Classical Heisenberg spins on the ruby lattice, with J₁, J₂ and J₄

The infinite ruby lattice has sites (−1,−1), (2,−1), (1,1), (3,1), (−1,2), (1,3), repeated with periods (5,0) and (0,5), with metric R² = x² + xy + y². Each site has a classical unit vector S in three dimensions, and H = Σ J Sᵢ·Sⱼ, counting each pair once, with couplings labelled by symmetry class.

class | R² | example | pairs per site
1 | 3 | (2,−1) to (1,1) | 1
2 | 4 | (1,1) to (3,1) | 1
4 | 9 | (−2,1) to (1,1) | 1

Bound the ground-state energy per site, E₀, for (J₁, J₂, J₄) = (5, 4, 1), (20, −13, 11), (−3, 1, 2) and (−20, −7, 2).

Decimal bounds are rounded outwards (lower ones down, upper ones up). Gaps come from the printed bounds.

The Luttinger–Tisza method relaxes |S| = 1 on every site to ⟨|S|²⟩ = 1 on average. The energy is then a quadratic form in Fourier modes, so E₀ ≥ min λ(k), where λ is the lowest eigenvalue of Λ = ½ Σ J e^(ik·r), summed over the separations r from one sublattice to another. Here k·r = ux + vy, and the sublattices are those of (1,1), (1,3), (3,1), (2,−1), (−1,2) and (−1,−1). The nonzero upper entries are
Λ₁₂ = Λ₅₆ = (1/2)J₂ e^(2iv) + (1/2)J₄ e^(−3iv)
Λ₁₃ = Λ₄₆ = (1/2)J₂ e^(2iu) + (1/2)J₄ e^(−3iu)
Λ₁₄ = Λ₃₆ = (1/2)J₁ e^(i(u−2v))
Λ₁₅ = Λ₂₆ = (1/2)J₁ e^(i(−2u+v))
Λ₂₃ = Λ₄₅ = (1/2)J₂ e^(i(2u−2v)) + (1/2)J₄ e^(i(−3u+3v))
Λ₂₄ = Λ₃₅ = (1/2)J₁ e^(i(u+v))

Symmetric points of the zone, with some exact eigenvalues, are:
k₁ = (0°, 0°): (−J₁ − J₂ − J₄)/2 (×2), (J₁ − J₂ − J₄)/2 (×2), J₂ + J₄ − J₁, J₁ + J₂ + J₄
k₂ = (36°, 0°): (−J₁ − J₂ − J₄)/2, (J₁ − J₂ − J₄)/2, and four more
k₃ = (−24°, 24°): (2J₄ − 2J₁ − J₂)/2, (2J₁ − J₂ + 2J₄)/2, and four more

For (5, 4, 1), in terms of each class's mean C = ⟨Sᵢ·Sⱼ⟩, the energy per site is E = 5C₁ + 4C₂ + C₄ ≥ −10. A squared sum of the spins a, b, c, … of a cluster is never negative, and averaging it over the cluster's symmetry images constrains these means. Brackets give the classes of its pairs. Elaborate squares can do better than simple ones, but are listed only where they match the best bound from λ.
On the equilateral triangle a (1,1), b (3,1), c (1,3) [all pairs in class 2], ⟨|a + b + c|²⟩ = 3 + 6C₂, so L₁ = 1 + 2C₂ ≥ 0.
On the triangle a (−2,1), b (1,1), c (−1,2) [ac, bc in class 1; ab in 4], ⟨|a + b + 2c|²⟩ = 6 + 8C₁ + 2C₄, so L₂ = 3 + 4C₁ + C₄ ≥ 0. So E + 6 = 2L₁ + L₂ + (1 + C₁) ≥ 0.
In floating point, λ = −5, −5.6569, −6 at the symmetric points. The least found is −6, at k₃.
Coplanar spins at azimuth k·r + φ on the site at r (one φ for each sublattice), with k = (48°, −48°), φ = (0°, −144°, 144°, 36°, −36°, 180°), all at polar angle 90° (as whenever none is given), have C = (−1, −1/2, 1) and E = −6. So E₀ = −6. Relative to the size of the upper bound, the gaps were 67% (bonds) and 0 (squares). The lower bound used only ⟨|S|²⟩ = 1, so it holds for every mode. The uniform mode has eigenvalue 10, so at magnetization M, E ≥ −6 + 16M², and a field h ≥ 32, which adds −hM, saturates the spins.

For (20, −13, 11), E = 20C₁ − 13C₂ + 11C₄ ≥ −44.
On the sites of L₂, L₃ = ⟨|a + b + c|²⟩ = 3 + 4C₁ + 2C₄ ≥ 0.
On (1,−2), (−2,1), (1,1) [all pairs in class 4], ⟨|a + b + c|²⟩ = 3 + 6C₄, so L₄ = 1 + 2C₄ ≥ 0. So E + 57/2 = 5L₃ + (1/2)L₄ + 13(1 − C₂) ≥ 0.
Here λ = −22, −26.9364, −22.7165 at the symmetric points. The least found is −26.9364, at k₂. A grid of N steps along each reciprocal period misses at most B(2π/N)²/8, where B sums bounds on Λ's second derivatives in those phases. With B = 342/25, the grids N = 8, 64, 8192 (refined only where needed, in interval arithmetic) each have the least λ = −26.9364, and so prove E₀ ≥ −28.0, −26.953, −26.9365, in 0.1 s.
Coplanar spins with k = (0°, −23°), φ = (0°, 46°, 0°, −140.8°, 173.1°, −140.8°) have C = (−0.60611, 1.00000, 0.05106) and E ≤ −24.5605. Noncoplanar spins, optimized in the 24-site cell with periods (10,0), (0,10) (directions not listed), have C = (−0.48562, 0.91402, −0.48562) and E ≤ −26.9364. So −26.9365 ≤ E₀ ≤ −26.9364. The gaps were 63% (bonds), 5.8% (squares) and 0.00037% (Luttinger–Tisza, all from the grid and rounding).

For (−3, 1, 2), E = −3C₁ + C₂ + 2C₄ ≥ −6.
On the sites of L₂, L₅ = ⟨|a + b − c|²⟩ = 3 − 4C₁ + 2C₄ ≥ 0. So E + 3 = (1/2)L₁ + (1/4)L₄ + (3/4)L₅ ≥ 0.
Here λ = −3, −3, −2.4271 at the symmetric points. The least found is −3, at k₁ and k₂.
Coplanar spins with k = (0°, 0°), φ = (0°, −120°, 120°, −60°, 60°, 180°) have C = (1/2, −1/2, −1/2) and E = −3. So E₀ = −3. The gaps were 100% (bonds) and 0 (squares).

For (−20, −7, 2), E = −20C₁ − 7C₂ + 2C₄ ≥ −29.
On the sites of L₂, ⟨|2c − a − b|²⟩ = 6 − 8C₁ + 2C₄, so L₆ = 3 − 4C₁ + C₄ ≥ 0. So E + 25 = 2L₆ + 12(1 − C₁) + 7(1 − C₂) ≥ 0.
Here λ = −25, −17.0962, −29/2 at the symmetric points. The least found is −25, at k₁.
Collinear spins with k = (0°, 0°), φ = (0°, 0°, 0°, 0°, 0°, 0°) have C = (1, 1, 1) and E = −25. So E₀ = −25. The gaps were 16% (bonds) and 0 (squares).